11 to 140 fermions held together by a power-law potential

N identical fermions move in the three-dimensional continuum at zero total momentum, with H = Σpᵢ²/2m + Σv(rᵢⱼ) over all pairs and v(r) = r³. Units are ħ = m = 1. They have four spin states. Bound the bottom E of the spectrum when these hold 3 + 3 + 3 + 2, 10 + 10 + 10 + 9 or 35 + 35 + 35 + 35 particles.

Bounds are rounded outwards (lower ones down, upper ones up), with each boson energy in the summary rounded up. Gaps come from the printed numbers.

Pairs. At zero total momentum H is the sum over pairs of ap² + v with a = 2/N (Hall–Post), so an even pair is above that operator's lowest even level, and an odd pair above its lowest odd one. Even pairs outnumber odd ones by at most Σ(column − row) over the Young diagram whose columns are the spin populations.
Stars. H is also half the sum, over each choice of a central particle, of the others moving independently around it in ap² + v with a = 1/(N − 1) (Lévy-Leblond). They must fill its levels by Pauli's rule. Let Fₙ be the sum of the lowest n states; labels such as 1p count the levels within a partial wave. A spin state with n particles then contributes [(N − n)Fₙ + nFₙ₋₁]/2.
Upper bounds come from determinants of oscillator orbitals, the lowest being exp(−r²/2s), filled in the order x, y, z, xx, xy, xz, yy, …. With Q quanta, their internal kinetic energy is (Q + (3/2)(N − 1))/2s, and their potential energy is a sum of Talmi integrals Iₖ, the means of v in the densities r²ᵏ exp(−r²/2s). As v is convex in r², any tangent α + λr² lies below it, and that solvable problem bounds E from the same side (envelope theory).

N = 3 + 3 + 3 + 2. At a = 2/11 the even and odd levels are at least 1.240 and 2.226. The diagram gives 5, so at least 25 of the 55 pairs are odd, and E ≥ 30 × 1.240 + 25 × 2.226 ≥ 92.8. At a = 1/10 the lowest states are at or above 0.866 (1s) and 1.555 (1p ×3), so E ≥ 12 F₃ + 9 F₂ + F₁ = 12 × 3.976 + 9 × 2.421 + 1 × 0.866 ≥ 70.3. The determinant has Q = 7 and ⟨H⟩ = 11/s + (51/2)I₀ + (41/2)I₁ + 9I₂. At s = 0.171, I₀, I₁, … ≈ 0.4514, 0.9027, 1.444, so ⟨H⟩ ≈ 64.33 + 43.01 and E ≤ 107.4. The tangent at r = 0.898 has α ≈ −0.3621 and λ ≈ 1.347, so E ≥ 55α + 22√(22λ) ≥ 99.8.

N = 10 + 10 + 10 + 9. At a = 2/39 the even and odd levels are at least 0.580 and 1.041. The diagram gives −114, so on average at least 427.5 of the 741 pairs are odd, and E ≥ 313.5 × 0.580 + 427.5 × 1.041 ≥ 626.8. At a = 1/38 the lowest states are at or above 0.389 (1s), 0.698 (1p ×3), 1.031 (1d ×5) and 1.073 (2s), so E ≥ 43.5 F₁₀ + 30 F₉ + 4.5 F₈ = 43.5 × 8.711 + 30 × 7.638 + 4.5 × 6.607 ≥ 637.8. The determinant has Q = 58 and ⟨H⟩ = 57.5/s + (11163/64)I₀ + (2413/8)I₁ + (1447/32)I₂ + 140I₃ + (5103/64)I₄. At s = 0.097, I₀, I₁, … ≈ 0.1928, 0.3857, 0.6171, 0.8815, 1.175, so ⟨H⟩ ≈ 592.8 + 395.0 and E ≤ 987.8. The tangent at r = 0.793 has α ≈ −0.24934 and λ ≈ 1.1895, so E ≥ 741α + 115√(78λ) ≥ 922.9.

N = 35 + 35 + 35 + 35. At a = 1/70 the even and odd levels are at least 0.2696 and 0.4839. The diagram gives −2170, so at least 5950 of the 9730 pairs are odd, and E ≥ 3780 × 0.2696 + 5950 × 0.4839 ≥ 3898. At a = 1/139 the lowest states are at or above 0.1786 (1s), 0.3206 (1p ×3), 0.4737 (1d ×5), 0.4930 (2s), 0.6355 (1f ×7), 0.6606 (2p ×3), 0.8044 (1g ×9), 0.8335 (2d ×5) and 0.8476 (3s), so E ≥ 210 F₃₅ + 70 F₃₄ = 210 × 22.6869 + 70 × 21.8393 ≥ 6293. The determinant has Q = 420 and ⟨H⟩ ≈ 314.25/s + (3.130×10⁵) s^(3/2). At s = 0.0537, ⟨H⟩ ≈ 5852 + 3895 and E ≤ 9747. The tangent at r = 0.721 has α ≈ −0.18740 and λ ≈ 1.0815, so E ≥ 9730α + 628.5√(280λ) ≥ 9113.

Summary. The first bound puts every pair in the even level. The gap is between the best lower bound and the upper one, relative to the trial state's kinetic energy.
N | no Pauli rule | parity | stars | envelope | upper bound | gap
3 + 3 + 3 + 2 | 68.2 | 92.8 | 70.3 | 99.8 | 107.4 | 12% (envelope)
10 + 10 + 10 + 9 | 429.7 | 626.8 | 637.8 | 922.9 | 987.8 | 11% (envelope)
35 + 35 + 35 + 35 | 2623 | 3898 | 6293 | 9113 | 9747 | 11% (envelope)
Subtracting the energy of a Gaussian state of as many bosons proves that antisymmetry costs at least 99.8 − 68.5 = 31.3 for N = 11, 922.9 − 431.7 = 491.2 for N = 39 and 9113 − 2633 = 6480 for N = 140.